Gap of a valence-bond solid of spin 3

An infinite chain repeats the sites A, B, C, of spins 3, 3, 3. H = Σhᵢ has P(4) + P(5) + P(6) on AB, P(4) + P(5) + P(6) on BC and 4P(4) + 4P(5) + 4P(6) on CA, where P(J) projects two neighbours on total spin J. Bound the bulk gap Δ.

All bounds are rounded outwards (lower ones down, upper ones up). The percentage width comes from the printed bounds, as does the percentage after “at least”, which is rounded down.

The ground state Ω has n = 3, 3, 3 spin-½ singlets on AB, BC, CA, which caps J at 3, 3, 3, and is unique by the AKLT argument. With x = Sᵢ·Sᵢ₊₁:
AB, BC: J = 0, 1, 2, 3, 4, 5, 6 has x = −12, −11, −9, −6, −2, 3, 9, so h = (x + 12)(x + 11)(x + 9)(x + 6)(2x² − 26x + 75)/340200
CA: J = 0, 1, 2, 3, 4, 5, 6 has x = −12, −11, −9, −6, −2, 3, 9, so h = (x + 12)(x + 11)(x + 9)(x + 6)(2x² − 26x + 75)/85050

Upper bounds. The single mode ΣuᵢSᵢᶻΩ is orthogonal to Ω. Sᵢᶻ raises a bond's total spin J by at most 1, so the bond costs K|uᵢ − uᵢ₊₁|², with K the product of the top J's probability, the mean squared matrix element and the first penalty. Correlations are ⟨SᵢᶻSⱼᶻ⟩ = (Sᵢ+1)(Sⱼ+1)/3 times −n/(n+2) for each bond between.
bond | J: probability | squared element | K | −n/(n+2)
AB | 0: 1/7, 1: 12/35, 2: 12/35, 3: 6/35 | 3 → 4: 11/7 | 66/245 | −3/5
BC | 0: 1/7, 1: 12/35, 2: 12/35, 3: 6/35 | 3 → 4: 11/7 | 66/245 | −3/5
CA | 0: 1/7, 1: 12/35, 2: 12/35, 3: 6/35 | 3 → 4: 11/7 | 264/245 | −3/5
For uᵢ = (−1)ⁱ a cell has energy 1584/245 and squared norm 60, so Δ ≤ 132/1225. Multiplying uᵢ by 1, 6, 1 on A, B, C changes these to 7524/245 and 21240/49, so Δ ≤ 0.0709. Optimizing a plane wave that alters Ω's matrix-product tensors on 1, 2 sites (36, 228 parameters, 0.2 s) gives Δ ≤ 0.0706, 0.0468 at a phase per cell of π. On 1 site, waves with Sᶻ = 0, 1, 2 give 0.0706, 0.0706, 0.238.

On three sites the penalized spins of the two bonds overlap by 6j symbols. The lowest sectors of h₁ + h₂ with several states in which both bonds can be penalized:
sites | total spin | bond spins | overlaps | least nonzero level
ABC | 2 | 4,5 × 4,5 | [[1/2,1/7], [1/7,1/42]] | (588E² − 868E + 275)(588E² − 1484E + 891) = 0, E = (31 − 2√34)/42
ABC | 3 | 4,5,6 × 4,5,6 | [[97/154,17√11/154,3√13/154], [17√11/154,3/28,√143/924], [3√13/154,√143/924,1/924]] | (24696E³ − 55860E² + 35882E − 4719)(24696E³ − 92316E² + 108794E − 41173) = 0, E = 0.1760
ABC | 4 | 4,5,6 × 4,5,6 | [[9/22,13√429/462,√195/66], [13√429/462,23/84,√55/132], [√195/66,√55/132,1/132]] | (3528E³ − 8148E² + 4758E − 143)(3528E³ − 13020E² + 14502E − 5005) = 0, E = 0.03176
ABC | 5 | 4,5,6 × 4,5,6 | [[−23/154,2√11/11,3√10/22], [2√11/11,1/2,√110/66], [3√10/22,√110/66,1/33]] | (E − 2)(252E² − 348E + 91)(252E² − 660E + 403) = 0, E = (29 − 2√51)/42
BCA | 2 | 4,5 × 4,5 | [[1/2,1/7], [1/7,1/42]] | 21609E⁴ − 216090E³ + 687911E² − 738430E + 245025 = 0, E = 0.6522
BCA | 3 | 4,5,6 × 4,5,6 | [[97/154,17√11/154,3√13/154], [17√11/154,3/28,√143/924], [3√13/154,√143/924,1/924]] | 0.2715
BCA | 4 | 4,5,6 × 4,5,6 | [[9/22,13√429/462,√195/66], [13√429/462,23/84,√55/132], [√195/66,√55/132,1/132]] | 0.05052
BCA | 5 | 4,5,6 × 4,5,6 | [[−23/154,2√11/11,3√10/22], [2√11/11,1/2,√110/66], [3√10/22,√110/66,1/33]] | (E − 5)(3969E⁴ − 39690E³ + 124263E² − 125190E + 36673) = 0, E = 0.5156
CAB has the same least levels as BCA.
Over all sectors, listed or not, the nonzero levels are at least 0.0317 on ABC; 0.0505 on BCA and CAB. As H² ≥ Σ(hᵢ + hᵢ₊₁)² − Σhᵢ², and h² is at most its largest weight times h, H² ≥ γH holds with γ, set by CA, equal to 0.0505 + 0.0505 − 4, which is not positive.

Lower bounds. Let εₘ be the least nonzero level of m consecutive terms with open ends. Terms more than 1 apart commute, so their products are ≥ 0, and ‖h‖ ≤ 4. Squaring the block and adding its translates, as Knabe did, then gives Δ ≥ (mεₘ − 4)/(m − 1), which no length below makes positive. More flexibly, a semidefinite program makes Σᵢⱼhᵢhⱼ/(m − |i − j|) − γΣhᵢ/m + Y⊗1 − 1⊗Y ≥ 0 on the block, where Y acts on the excited states of m − 1 terms, within each total spin. Over all translates Y cancels and only distant products are missing, so H² ≥ γH and Δ ≥ γ.
m | largest matrix | εₘ ≥ | its total spin and sites | unknowns in Y | γ | seconds
2 | 7 | 0.0317 | 4, ABC | 9 | fails (≈ −1.4) | 0.1
3 | 33 | 0.0364 | 1, ABCA | 270 | fails (≈ −0.18) | 0.6
4 | 189 | 0.0427 | 4, ABCAB | 8679 | 0.00897 | 133

What mattered at m = 4. Each version of that inequality is limited by a worst block state (uncertified), whose products at distance 0, 1, … add up to about the best γ, in units of its energy. With Y = 0 it has 9, 41, 41, 9% of its energy on successive terms, whereas Y forces equal shares, on average over where the block starts.
version | % of its energy in the leading parts of h | products by distance | γ
Y = 0 | AB(4): 28, BC(4): 28, AB(5): 12, BC(5): 12, the rest: 20 | 1.532, −2.089, 0.185, 0.002 | none
no products beyond distance 1 | AB(4): 24, BC(4): 24, AB(5): 14, BC(5): 14, the rest: 24 | 1.663, −2.090 | none
full | AB(4): 33, BC(4): 33, CA(4): 11, AB(5): 9, the rest: 14 | 1.4373, −1.6373, 0.1983, 0.0106 | 0.00897

So 0.00897 ≤ Δ ≤ 0.0468, a width of 81% of the upper bound. The bound from the best explicit u above is too high by at least 51%.